18 + 2 + 3 unequal charges on the sphere S² with the Yukawa repulsion exp(−2r)/r

23 classical particles lie on the unit sphere in ℝ³: 18 of kind A with charge q = 1, 2 of kind B with charge q = 3 and 3 of kind C with charge q = 6. A pair at chord distance r has the energy qq′ times exp(−2r)/r. Enclose the lowest total energy E₀.

Bounds are rounded outwards (lower ones down, upper ones up). Unless stated otherwise, gaps come from the printed bounds.

Write exp(−2r)/r as f(t), with t = x·y = 1 − r²/2. The zonal polynomials of S² are P₁ = t, P₂ = (3t² − 1)/2, P₃ = (5t³ − 3t)/2, P₄ = (35t⁴ − 30t² + 3)/8, … By the addition theorem, Σ_ij z_i z_j P_k(t_ij) ≥ 0 for any weights z.

First take z = q. Then any h = Σ c_k P_k ≤ f with c₁, c₂, … ≥ 0 gives E₀ ≥ [1764c₀ − 144h(1)]/2, as Σq = 42 and Σq² = 144. That is the Delsarte–Yudin problem for M = 49/4 ≈ 12.25 equal particles. If their low multipoles vanished, a particle's partners would have Σ t^j = M⟨t^j⟩ − 1, with the uniform average ⟨t^j⟩, that is −1, 3.0833, −1, 1.45, −1, 0.75, … The best h of degree m touches f at the nodes t of their Gauss or Radau rule, with weights w, and proves 72 Σ w f. The table uses the unrounded t and w.
m | t (w) | f(t) | lower bound
1 | −0.089 (11.25) | 0.03542 | 28.6
2 | −1 (2.73), 0.203 (8.52) | 0.009158, 0.06344 | 40.7
3 | −0.638 (5.27), 0.396 (5.98) | 0.01480, 0.1009 | 49.0
4 | −1 (1.04), −0.439 (5.15), 0.455 (5.06) | 0.009158, 0.01980, 0.1188 | 51.3
5 | −0.964 (1.25), −0.418 (5), 0.458 (5) | 0.009585, 0.02047, 0.1199 | 51.3

A single h touches f at the same t for all pairs, whatever their charges. Instead give pairs of the kinds a and b their own h_ab = c_ab + Σ G_k[a, b] P_k ≤ f. If the matrices G_k are positive semidefinite, each multipole term T_k = ½ Σ_ij q_i q_j G_k[a_i, a_j] P_k(t_ij) is nonnegative, and E is a constant plus Σ_pairs qq′(f − h_ab) + Σ T_k. A certificate of degree 3, checked in interval arithmetic, is
h_AA = 0.09442 + 0.2068 P₁ + 0.167 P₂ + 0.1066 P₃
h_AB = 0.0929 + 0.1798 P₁ + 0.1355 P₂ + 0.0698 P₃
h_AC = 0.08683 + 0.1514 P₁ + 0.1025 P₂ + 0.0427 P₃
h_BB = 0.08825 + 0.1565 P₁ + 0.11 P₂ + 0.0459 P₃
h_BC = 0.08074 + 0.1317 P₁ + 0.0832 P₂ + 0.028 P₃
h_CC = 0.07293 + 0.1109 P₁ + 0.063 P₂ + 0.0172 P₃
The G_k pass an exact positivity test, with determinants 1.2×10⁻⁹, 6.7×10⁻¹⁰, 1.8×10⁻⁹. The constant is qq′c_ab for each pair, less ½q² Σ_k G_k[a, a] for each particle:
E₀ ≥ 153 × 0.09442 + 108 × 0.0929 + 324 × 0.08683 + 9 × 0.08825 + 108 × 0.08074 + 108 × 0.07293 − 9 × 0.4804 − 9 × 0.3124 − 54 × 0.1911 = 52.54839.

Semidefinite programs give the best certificates. The middle columns are the dual optimum's nearest shell with at least 0.05 partners, as t (partners), and are uncertified.
degree | A around A | A around B | A around C | B around B | B around C | C around C | lower bound | seconds
1 | 0.024 (17) | −0.026 (18) | −0.094 (18) | −0.076 (1) | −0.148 (2) | −0.223 (2) | 29.1 | 0.1
2 | 0.358 (13.49) | 0.289 (14.9) | 0.193 (12.11) | 0.215 (0.06) | 0.111 (1.61) | −0.004 (1.92) | 42.1 | 0.2
3 | 0.591 (9.33) | 0.504 (8.05) | 0.376 (9.25) | 0.407 (1) | 0.268 (1.2) | 0.114 (1.33) | 52.58 | 0.2
5 | 0.754 (5.44) | 0.636 (4.81) | 0.451 (8.49) | 0.502 (1) | 0.304 (1.14) | 0.087 (1) | 59.56 | 0.4
8 | 0.799 (2.96) | 0.668 (6.08) | 0.548 (8.11) | 0.492 (1) | 0.343 (0.07) | −0.294 (1.81) | 61.777 | 0.6
13 | 0.798 (2.9) | 0.677 (5.99) | 0.552 (8.04) | 0.518 (0.78) | −0.121 (1.78) | −0.299 (1.69) | 61.845 | 1.0
22 | 0.798 (2.92) | 0.677 (5.78) | 0.551 (8.05) | 0.518 (0.95) | −0.136 (1.63) | −0.291 (1.79) | 61.849 | 2.1

The best of 800 numerical descents (point group C1) has its nearest pairs in these ranges (up to four in a row).
pairs | t (partners) | energy of all such pairs
A around A | 0.83 to 0.68 (3.22), 0.49 to 0.08 (4.11), 0.0006 to −0.53 (6), −0.61 to −0.99 (3.67) | 16.764
A around B | 0.72 to 0.66 (6), 0.29 to 0.27 (1), 0.2 to 0.13 (2), 0.05 (1) | 11.308
A around C | 0.61 to 0.52 (7), 0.18 to 0.02 (3.33), −0.04 (0.67), −0.11 to −0.15 (0.67) | 26.518
B around B | −0.95 (1) | 0.088
B around C | 0.42 (0.33), −0.01 (0.33), −0.08 to −0.14 (1.33) | 5.105
C around C | −0.26 to −0.3 (1.33), −0.8 (0.67) | 2.263
So 61.849 ≤ E₀ ≤ 62.046. Relative to the upper bound, the gap is 17% with a single h of degree 5, and with matrices 53% at degree 1, 32% at 2, 15% at 3, 4.0% at 5, 0.43% at 8, 0.32% at 13 and 0.32% at 22.

From unrounded values, the last gap comes from f − h on AA pairs (24%), f − h on AC pairs (13%), T₉ (7%), T₈ (7%) and other terms, each no larger (49% in all). In the degree-22 certificate, the top eigenvectors of G₁, G₂, …, times the charges, weight a C 3.85, 3.04, 2.07, 1.05, 0.08, −0.77, −1.38, −1.64 times as much as an A, against the charge ratio 6.